Rotating before bounding: seven Pauli strings on five qubits

Each site has a spin ½ with Pauli matrices X, Y, Z, and a string is a product of these. Enclose the lowest eigenvalue E₀ of
  H = −X₁ − 2Z₁ − X₁X₃ + 2Y₁X₄ + 3Z₂Z₄ + X₂X₃Z₅ + Y₂Y₃Z₅

Bounds, including intermediate ones, are rounded outwards (lower ones down, upper ones up). Percentages come from the rounded numbers as printed.

A sum Σ aP of mutually anticommuting strings squares to Σ a², so it is at least −√(Σ a²). Splitting the terms into such groups,
  −X₁ − 2Z₁ + 2Y₁X₄ ≥ −√(1 + 4 + 4) = −3
  −X₁X₃ + Y₂Y₃Z₅ ≥ −√(1 + 1) = −√2
  3Z₂Z₄ + X₂X₃Z₅ ≥ −√(9 + 1) = −√10
and E₀ ≥ −3 − √2 − √10 ≥ −7.5765.

A unitary U = exp(iθG/2) keeps the spectrum but changes this bound, so G and θ can be chosen to improve it. A string P that anticommutes with G becomes U†PU = cP + i·sPG, where c = cos θ and s = sin θ. G = Y₂X₃Z₄Z₅ with c = 0.96, s = −0.28 sends
  2Y₁X₄ → 1.92Y₁X₄ − 0.56Y₁Y₂X₃Y₄Z₅, 3Z₂Z₄ → 2.88Z₂Z₄ − 0.84X₂X₃Z₅, X₂X₃Z₅ → 0.96X₂X₃Z₅ + 0.28Z₂Z₄, Y₂Y₃Z₅ → 0.96Y₂Y₃Z₅ − 0.28Z₃Z₄
and gives H′ = −X₁ − 2Z₁ − X₁X₃ + 1.92Y₁X₄ − 0.56Y₁Y₂X₃Y₄Z₅ + 3.16Z₂Z₄ + 0.12X₂X₃Z₅ + 0.96Y₂Y₃Z₅ − 0.28Z₃Z₄.
G = Y₁X₃ with c = 0.96, s = −0.28 sends
  −X₁ → −0.96X₁ − 0.28Z₁X₃, −2Z₁ → −1.92Z₁ + 0.56X₁X₃, −X₁X₃ → −0.96X₁X₃ − 0.28Z₁, 0.96Y₂Y₃Z₅ → 0.9216Y₂Y₃Z₅ − 0.2688Y₁Y₂Z₃Z₅, −0.28Z₃Z₄ → −0.2688Z₃Z₄ − 0.0784Y₁Y₃Z₄
and gives H″ = −0.96X₁ − 0.28Z₁X₃ − 2.2Z₁ − 0.4X₁X₃ + 1.92Y₁X₄ − 0.56Y₁Y₂X₃Y₄Z₅ + 3.16Z₂Z₄ + 0.12X₂X₃Z₅ + 0.9216Y₂Y₃Z₅ − 0.2688Y₁Y₂Z₃Z₅ − 0.2688Z₃Z₄ − 0.0784Y₁Y₃Z₄.

Grouping again,
  −0.96X₁ − 2.2Z₁ + 1.92Y₁X₄ − 0.56Y₁Y₂X₃Y₄Z₅ ≥ −3.125
  −0.4X₁X₃ − 0.28Z₁X₃ − 0.2688Z₃Z₄ ≥ −0.558
  3.16Z₂Z₄ − 0.2688Y₁Y₂Z₃Z₅ + 0.9216Y₂Y₃Z₅ ≥ −3.303
  −0.0784Y₁Y₃Z₄ ≥ −0.0784
  0.12X₂X₃Z₅ ≥ −0.12
so E₀ ≥ −7.1844.

For an upper bound, use the original H and start from the uniform mixture with X₁ = X₃ = 1, Z₂Z₄ = −1. Apply U in turn for
  G = Y₁, c₁ = 21/29, s₁ = 20/29
  G = Y₁Z₂Y₄, c₂ = 24/25, s₂ = −7/25
  G = Y₂X₃Z₄Z₅, c₃ = 24/25, s₃ = −7/25
  G = X₂Y₃Z₄Z₅, c₄ = 40/41, s₄ = 9/41
Only products of the fixed strings have nonzero means in the starting state, so ⟨X₁⟩ = c₁c₂ = 504/725, ⟨Z₁⟩ = s₁c₂ = 96/145, ⟨X₁X₃⟩ = c₁c₂c₄ = 4032/5945, ⟨Y₁X₄⟩ = s₂c₃c₄ = −1344/5125, ⟨Z₂Z₄⟩ = −c₂c₃c₄ = −4608/5125, ⟨X₂X₃Z₅⟩ = c₂s₃c₄ = −1344/5125, ⟨Y₂Y₃Z₅⟩ = −c₂c₃s₄ = −5184/25625. This gives ⟨H⟩ = −504/725 − 2·(96/145) − 4032/5945 + 2·(−1344/5125) + 3·(−4608/5125) − 1344/5125 − 5184/25625 ≤ −6.3839.

Hence −7.1844 ≤ E₀ ≤ −6.3839, a gap of 13% of the trial energy's depth below the spectrum's mean (at 0). Numerically (uncertified) E₀ ≈ −6.6285, so the lower bound has 69% of the slack.